A ground-state bootstrap for a spin-½ chain with XX, XZ and X terms

Each site n ∈ ℤ has a spin ½, with Pauli matrices Xₙ, Yₙ, Zₙ, and

H = Σₙ [−XₙXₙ₊₁ − 2 XₙZₙ₊₁ + Xₙ].

Without a trial state, bound ⟨XₙZₙ₊₁⟩ and the energy per site, e, in every translation-invariant ground state.

Bounds are rounded outwards (lower ones down, upper ones up). Widths and percentages come from the printed bounds.

A ground state is stationary and no local operator A can lower its energy, so ⟨[H, A]⟩ = 0 and ⟨A†[H, A]⟩ ≥ 0. Here

[H, Xₙ] = 2i(−2Xₙ₋₁Yₙ),
[H, Yₙ] = 2i(Zₙ + 2Xₙ₋₁Xₙ − Xₙ₋₁Zₙ − ZₙXₙ₊₁ − 2ZₙZₙ₊₁),
[H, Zₙ] = 2i(−Yₙ + Xₙ₋₁Yₙ + YₙXₙ₊₁ + 2YₙZₙ₊₁).

A semidefinite program over locally translation-invariant density matrices on three spins gives only ⟨XₙZₙ₊₁⟩ ≥ −0.708. Each line adds one equation, or the real part of one inequality, rescaled and with its strings translated to the origin. It was picked for its gain and brevity, from up to 12 violated ones tried at that step. Its value at the previous optimum and the program's new bound follow. Any last steps that gained almost nothing are left out.
- A = 2X₂ − Z₂ + 2iX₁Y₂: ⟨X₁ + 2Z₁ − 14X₁X₂ − 36X₁Z₂ − 2Z₁X₂ − 4Z₁Z₂ + 4X₁X₃ + 8X₁Z₃⟩ ≤ −20 (was 25.46), and now ⟨XₙZₙ₊₁⟩ ≥ 0.287.
- A = 3X₂ + iX₁Y₂: ⟨X₁ − 2X₁X₂ − 24X₁Z₂⟩ ≤ −12 (was −9.44), and now ⟨XₙZₙ₊₁⟩ ≥ 0.393.
- A = Y₁X₂: ⟨Z₁ − Z₁X₂ − 2X₁X₂X₃ + X₁Z₂X₃⟩ = 0 (was 0.35), and now ⟨XₙZₙ₊₁⟩ ≥ 0.399.

Starting afresh from ⟨XₙZₙ₊₁⟩ ≤ 0.708:
- A = Y₁X₂ − 2iZ₁X₂ − Z₁Y₂: ⟨X₁ − 2Z₁ + 12X₁X₂ + 2X₁Z₃ + 4X₁X₂Z₃⟩ ≥ 4 (was 0.00), and now ⟨XₙZₙ₊₁⟩ ≤ 0.680.
- A = Y₁: ⟨Z₁ + 2X₁X₂ − X₁Z₂ − Z₁X₂ − 2Z₁Z₂⟩ = 0 (was −0.85), and now ⟨XₙZₙ₊₁⟩ ≤ 0.673.
- A = 2Z₁X₂ − iZ₁Y₂ − Z₁Z₂: ⟨3X₁ − Z₁ − 3X₁X₂ − Z₁X₂ − 2Z₁Z₂ − X₁X₂X₃ − 2X₁X₂Z₃⟩ ≤ −1 (was −0.47), and now ⟨XₙZₙ₊₁⟩ ≤ 0.653.

Starting afresh from e ≤ 1.896:
- A = Z₁ + Y₁Y₂ − 2iY₁Z₂: ⟨9X₁ − 13Z₁ − 8X₁X₂ − 31X₁Z₂ + 4X₁Z₃ − 4X₁X₂X₃ + 2X₁Y₂Y₃ − 7X₁Z₂X₃ + 2X₁Z₂Z₃⟩ ≤ −12 (was 36.34), and now e ≤ 0.304.
- A = 2Y₁ − Y₁X₂ + 2iZ₁X₂: ⟨3X₁ + 22X₁X₂ + 18X₁Z₂ − 8X₁X₃ − 4X₁X₂X₃ − 8X₁Z₂X₃⟩ ≥ 12 (was −15.10), and now e ≤ −0.269.
- A = 2X₂ + iX₁Y₂ − iZ₁Y₂: ⟨3X₁ + Z₁ − 6X₁X₂ − 17X₁Z₂ + Z₁X₂ + 2Z₁Z₂⟩ ≤ −8 (was −1.19), and now e ≤ −0.560.

The state may be averaged over complex conjugation and over the Pauli strings that commute with H, which settles many equations. With the remaining ones that fit the window (for single strings A within it), and the inequalities of all A on k adjacent spins, the bounds are as follows. Widths are those of e, relative to the estimate |e| ≈ 2.53074 from the trial state below.

spins | k | equations | ⟨XₙZₙ₊₁⟩ | e | width / |e| | time
3 | 2 | 5 | 0.429 to 0.475 | −2.532 to −2.232 | 12% | 0.09 s
4 | 3 | 22 | 0.4427 to 0.4448 | −2.53141 to −2.53062 | 0.031% | 0.6 s
5 | 3 | 92 | 0.44270 to 0.44294 | −2.53076 to −2.53067 | 0.0036% | 2 s
6 | 3 | 376 | 0.44288 to 0.44294 | −2.53076 to −2.53073 | 0.0012% | 33 s

A matrix-product state of bond dimension 8 has ⟨XₙZₙ₊₁⟩ = 0.4429 and proves e ≤ −2.53074. On five spins:

conditions | ⟨XₙZₙ₊₁⟩
equations only | −0.609 to 0.622
equations, k = 1 | 0.047 to 0.622
equations, k = 2 | 0.438 to 0.455
equations, k = 3 | 0.44270 to 0.44294
e ≤ −2.53074 only | 0.4407 to 0.4453
equations, k = 3, e ≤ −2.53074 | 0.44288 to 0.44294

The interval from commutators, of width 0.00024, is 19 times narrower than the one from the trial energy, of width 0.0046. Without a trial state, the best bounds are 0.44288 ≤ ⟨XₙZₙ₊₁⟩ ≤ 0.44294 and −2.53076 ≤ e ≤ −2.53073. They come from the first table's row for six spins. The programs' certificates are not printed.